A donor in a parabolic well and a perpendicular magnetic field

The confinement has ω_z = 0.1, and B = 1 lies along z. In effective atomic units and without spin, H = ½(p + A)² + 0.005z² − 1/r, with A = (−½y, ½x, 0). Enclose E, the lowest level with L_z = m = 0 and even parity under z → −z, in the 3D continuum.

Bounds, including intermediate ones, are rounded outwards (lower ones down, upper ones up). Gaps and percentages come from the printed numbers.

In this sector H = H₀ − 1/r with H₀ = ½p² + 0.125ρ² + 0.005z², where ρ² = x² + y². Its transverse frequency is 0.5. Its spectrum in the sector starts at E₀ = 0.5 + 0.5·0.1 = 0.55.

Dropping the harmonic terms leaves the Coulomb level n = 1, so E ≥ −1/2. By the diamagnetic inequality, 0.46(p + A)² − 1/r ≥ −0.5/0.92. The rest of H is at least 0.0541, so E ≥ −0.4894. Giving 0.42p² to the attraction puts its level n = 1 at −0.5/0.84. Then H₀ − 0.42p² starts at 0.55·√0.16 ≥ 0.2200. Together, E ≥ −0.3753. From above, the trial function e^(−λr) with nℓ = 1s has ⟨H⟩ = 0.5λ² − λ + 0.255/λ², and λ = 1.3 gives E ≤ −0.3041.

To prove E ≥ ε, show that H − ε has no negative eigenvalue. For a share t of the kinetic energy, write H − ε = [t(p² + λ²)/2 − 1/r] + W. The bracket is diagonal in the Sturmians, which are Coulomb functions with the common exponent λ and ⟨1/r⟩ = 1. Its entries are tλn − 1, with n = radial nodes + ℓ + 1, so only the first few are negative. If W ≥ 0, then W ≥ WP(PWP)⁻¹PW for any projector P (Aronszajn), and with P on a few Sturmians that leaves a finite matrix. For one function φ, with w = ⟨s, Wφ⟩ on each Sturmian s, the determinant changes sign, so that one negative eigenvalue is lifted, if ⟨φ, Wφ⟩ + Σw²/(tλn − 1) < 0. Sturmians left out of a table have w = 0.

Take t = 0.603, λ = 1.5 and ε = −0.3335. Then H₀ − 0.3015p² starts at 0.55·√0.397 ≥ 0.34654. That is at least ε + tλ²/2 = 0.344875, so W ≥ 0. For the single Sturmian φ with nℓ = 1s,
  Wφ = [0.5955/r − 0.7915 + 0.125ρ² + 0.005z²]φ.
The table has each operator's element between s and φ at λ = 1. By scaling, w is their sum with the weights −0.7915/1.5 ≈ −0.52767, 0.125/1.5³ ≈ 0.037037 and 0.005/1.5³ ≈ 0.0014815, plus 0.5955 for s = φ.
s (nℓ) | overlap | ρ² | z² | w | tλn − 1 | w²/(tλn − 1)
1s | 1 | 2 | 1 | 0.1434 | −0.0955 | −0.2153
2s | −√2/2 | −3√2 | −3√2/2 | 0.2128 | 0.809 | 0.05598
3s | 0 | 2√3 | √3 | 0.1309 | 1.7135 | 0.01000
3d | 0 | −√6 | √6 | −0.08709 | 1.7135 | 0.004426
4s | 0 | −1 | −1/2 | −0.03778 | 2.618 | 5.5e-4
4d | 0 | 1 | −1 | 0.03556 | 2.618 | 4.8e-4
The last column and ⟨φ, Wφ⟩ = 0.1434 add up to −4.6e-4 < 0. That lifts the bracket's only negative entry, so E ≥ −0.3335.

A mixture φ = Σ c·s does better, at t = 0.6, λ = 1.5 and ε = −0.329. Then H₀ − 0.3p² starts at 0.55·√0.4 ≥ 0.34785. That covers ε + tλ²/2 = 0.346. With ⟨X⟩ for ⟨s, Xφ⟩ at λ = 1.5,
  w = ⟨s, Wφ⟩ = 0.6·n·c − 0.796⟨1⟩ + 0.125⟨ρ²⟩ + 0.005⟨z²⟩.
s (nℓ) | c | ⟨1⟩ | ⟨ρ²⟩ | ⟨z²⟩ | w | tλn − 1 | w²/(tλn − 1)
1s | 20 | 14.276 | 13.340 | 6.6698 | 2.337 | −0.1 | −54.62
2s | −2 | −11.278 | −27.632 | −13.816 | 3.054 | 0.8 | 11.66
3s | −1 | −0.3670 | 18.51 | 9.255 | 0.8522 | 1.7 | 0.4272
3d | 0 | 0 | −15.46 | 15.46 | −1.855 | 1.7 | 2.024
4s | 0 | 1.1547 | 2.4408 | 1.2204 | −0.6079 | 2.6 | 0.14
4d | 0 | 0 | 3.256 | −3.256 | 0.3907 | 2.6 | 0.059
5s | 0 | 0 | −7.306 | −3.653 | −0.9315 | 3.5 | 0.25
5d | 0 | 0 | 4.193 | −4.193 | 0.5032 | 3.5 | 0.072
6s | 0 | 0 | 2.095 | 1.048 | 0.2671 | 4.4 | 0.016
6d | 0 | 0 | −1.568 | 1.568 | −0.1882 | 4.4 | 0.0080
Here Σ cw = 39.78 and the last column sums to −39.96. Their total is negative, so E ≥ −0.329.

Now P takes all Sturmians with n ≤ N. The upper bound is Rayleigh–Ritz's in the same shells, with its own λ, and both are checked in interval arithmetic.
N | functions | λ | t | lower | upper | gap/binding | seconds, given λ
1 | 1 | 1.4 | 0.663 | −0.3318 | −0.304 | 0.032 | 0.01
2 | 2 | 1.9 | 0.415 | −0.3302 | −0.3186 | 0.013 | 0.01
3 | 4 | 1.5 | 0.6 | −0.32795 | −0.3264 | 0.0018 | 0.009
5 | 9 | 1.5 | 0.6 | −0.327567 | −0.327452 | 1.3e-4 | 0.009
7 | 16 | 2 | 0.38 | −0.3275111 | −0.3274976 | 1.5e-5 | 0.01
10 | 30 | 2.5 | 0.2565 | −0.32750292 | −0.32750278 | 1.6e-7 | 0.02
The binding energy obeys 0.87750278 ≤ E₀ − E ≤ 0.87750292, and relative gaps use its lower end. The earlier lower bounds fall short of the best upper one by 20% (free atom), 18% (diamagnetic inequality), 5.4% (shared kinetic energy), 0.68% (one-function projection) and 0.17% (mixture).

Perturbation theory from −1/2 adds 0.255 at first order, and −0.2330 (ℓ = 0) and −0.048 (ℓ = 2) at second order. Its total, −0.526, is below the best lower bound by 23% of the binding energy.

Keeping only the lowest angular momenta, at N = 7 and the same λ, with t searched afresh:
max ℓ | its weight in ψ at N = 10 (uncertified) | lower | upper
0 | 0.9941 | −0.3286 | −0.3209
2 | 0.0058 | −0.327527 | −0.32731
4 | 1.0e-4 | −0.3275113 | −0.327491

The best Ritz function's moments (uncertified), with the first trial's in brackets, are ⟨1/r⟩ ≈ 1.20 (1.30), ⟨ρ²⟩ ≈ 1.07 (1.18) and ⟨z²⟩ ≈ 0.722 (0.592).

Other levels, bounded the same way:
sector | level | lower | upper | level − E ≥ | ≤
m = 0, odd in z | 1 | 0.27642 | 0.27643 | 0.60392 | 0.60394
m = −1, even in z | 1 | 0.05217 | 0.05220 | 0.37967 | 0.37971
m = −1, odd in z | 1 | 0.34241 | 0.34242 | 0.66991 | 0.66993

Varying B:
B | E₀ | binding at least | at most
0.35 | 0.225 | 0.69278 | 0.69279
0.7 | 0.4 | 0.80168 | 0.80174
1 | 0.55 | 0.87750 | 0.87751
1.4 | 0.75 | 0.96284 | 0.96285